A one-dimensional cluster A₂BC with contact forces

The real line holds two bosons A of mass 9, one particle B of mass 5 and a fixed centre C. H = Σpᵢ²/2mᵢ + Σgᵢⱼδ(xᵢ − xⱼ) over six pairs (ħ = 1), where g(AA) = −1, g(AB) = −2, g(AC) = −1 and g(BC) = −4. Is A₂BC stable, and where is the bottom E of its spectrum?

Decimal bounds, including those on the margin of stability, are rounded outwards (lower ones down, upper ones up). Percentages come from the printed bounds.

A pair of reduced mass μ has the cusp exp(−κ|x|), with κ = −μg: κ(AA) = 1 × 9/2 = 9/2, κ(AB) = 2 × 45/14 = 45/7, κ(AC) = 1 × 9 = 9 and κ(BC) = 4 × 5 = 20. So A₂ is bound at −½ × 9/2 × 1 = −9/4, AB is bound at −½ × 45/7 × 2 = −45/7, AC is bound at −½ × 9 × 1 = −9/2 and BC is bound at −½ × 20 × 4 = −40.

Share each particle's kinetic energy equally among its attractive pairs (three for A, three for B), which then have reduced masses μ(AA) = 27/2, μ(AB) = 135/14, μ(AC) = 27 and μ(BC) = 15. That gives E ≥ −Σμg²/2 = −5385/28 ≥ −192.3215.

Barta: E is at least the least Hψ/ψ of any positive ψ. The product ψ of the six cusps cancels every δ, and decays in each gap at the rate a = Σκ of the pairs spanning it. With vᵢ = −∂ᵢ ln ψ/mᵢ, the six orderings up to reflection have
ordering | a | v | Hψ/ψ = −Σ½mv² | probability, rounded to sum to 1
AABC | 279/14, 216/7, 38 | −31/14, −17/14, −10/7, 0 | −8649/392 − 2601/392 − 250/49 = −6625/196 | 0.1735
AACB | 279/14, 216/7, 230/7 | −31/14, −17/14, 0, 46/7 | −8649/392 − 2601/392 − 5290/49 = −26785/196 | 0.2006
ABAC | 279/14, 559/14, 38 | −31/14, −4, 3/14, 0 | −8649/392 − 40 − 81/392 = −12205/196 | 0.1340
ABCA | 279/14, 559/14, 279/14 | −31/14, −4, 0, 31/14 | −8649/392 − 40 − 8649/392 = −16489/196 | 0.2556
ACAB | 279/14, 559/14, 230/7 | −31/14, 0, 11/14, 46/7 | −8649/392 − 1089/392 − 5290/49 = −26029/196 | 0.1550
BAAC | 230/7, 559/14, 38 | −46/7, −11/14, 3/14, 0 | −5290/49 − 1089/392 − 81/392 = −21745/196 | 0.0813
The least value, in AACB, proves E ≥ −26785/196 ≥ −136.6582. The probabilities go as 1/Πa, and averaging with their unrounded values gives E ≤ −92.7318.

The v need not be a gradient. Squaring ∂ᵢ + mᵢvᵢ proves E ≥ −max Σ½mv² whenever the separation speeds of two neighbours, before and after their exchange, add up to at least −2g: 2 for AA, 4 for AB, 2 for AC and 8 for BC. The centre C keeps v = 0. The optimum rounds to this, with v reversed and negated in mirror images.
ordering | v | Σ½mv²
AABC | −3.41, −2.41, −2.87, 0 | 99.05515
AACB | −2.35, −1.35, 0, 5.13 | 98.84475
ABAC | −3.39, −4.35, 0.11, 0 | 99.07515
ABCA | −2.94, −4, 0, 2.11 | 98.93065
ACAB | −1.86, 0, 0.65, 5.71 | 98.9797
BAAC | −6.1, −1.14, −0.14, 0 | 98.9614
In ABCA, for instance, AB has −1.06 + 5.06 = 4 with BACA, BC has 4 + 4 = 8 with ACBA and CA has 2.11 − 0.11 = 2 with ABAC. Hence E ≥ −99.07515.

For an upper bound, let the rate in a gap depend freely on the two groups that it separates: a = 22 for A–ABC, 29.1 for B–A₂C, 46.6 for C–A₂B, 35.6 for A₂–BC and 41.7 for AB–AC.
ordering | probability, rounded to sum to 1 | v | Σ½mv² | contacts Σga
AABC | 0.1375 | −22/9, −68/45, −2.2, 0 | 49.26 | −22 − 71.2 − 186.4 = −279.6
AACB | 0.2201 | −22/9, −68/45, 0, 5.82 | 121.8 | −22 − 35.6 − 116.4 = −174
ABAC | 0.1173 | −22/9, −3.94, −49/90, 0 | 67.03 | −44 − 83.4 − 46.6 = −174
ABCA | 0.2485 | −22/9, −3.94, 0, 22/9 | 92.59 | −44 − 166.8 − 22 = −232.8
ACAB | 0.1879 | −22/9, 0, 1.4, 5.82 | 120.4 | −22 − 41.7 − 58.2 = −121.9
BAAC | 0.0887 | −5.82, −1.4, −49/90, 0 | 94.83 | −58.2 − 41.7 − 46.6 = −146.5
The unrounded entries give E ≤ −95.4013, and sums of 3, 8 and 24 such functions, with identical particles told apart and then symmetrized, give −95.8478, −96.4967 and −96.7271 (1.4 s).

Against E ≤ −96.7271, relative gaps are 99% for shared kinetic energy, 41% for Barta and 2.3% for the unrounded v, whose bound is −98.9492 (20 ms). Uncertified, the optimum's multipliers (and the trial state) give probability 0.250 (0.258) to ABCA, 0.240 (0.228) to AACB and 0.232 (0.204) to ACAB, the trial state's three likeliest orderings, while ⟨δ⟩ is 11.68 (11.77) for AA, 14.29 (13.41) for AB, 16.62 (17.19) for AC and 23.95 (23.45) for BC.

The same bound on the fragments gives thresholds of at least −64.0262 for A + ABC, −169/4 for A₂ + BC, at least −19.9777 for C + A₂B, at least −15.2100 for B + A₂C and −153/14 for AB + AC. So A₂BC is stable, by at least 32.7009, or about 34% of |E|.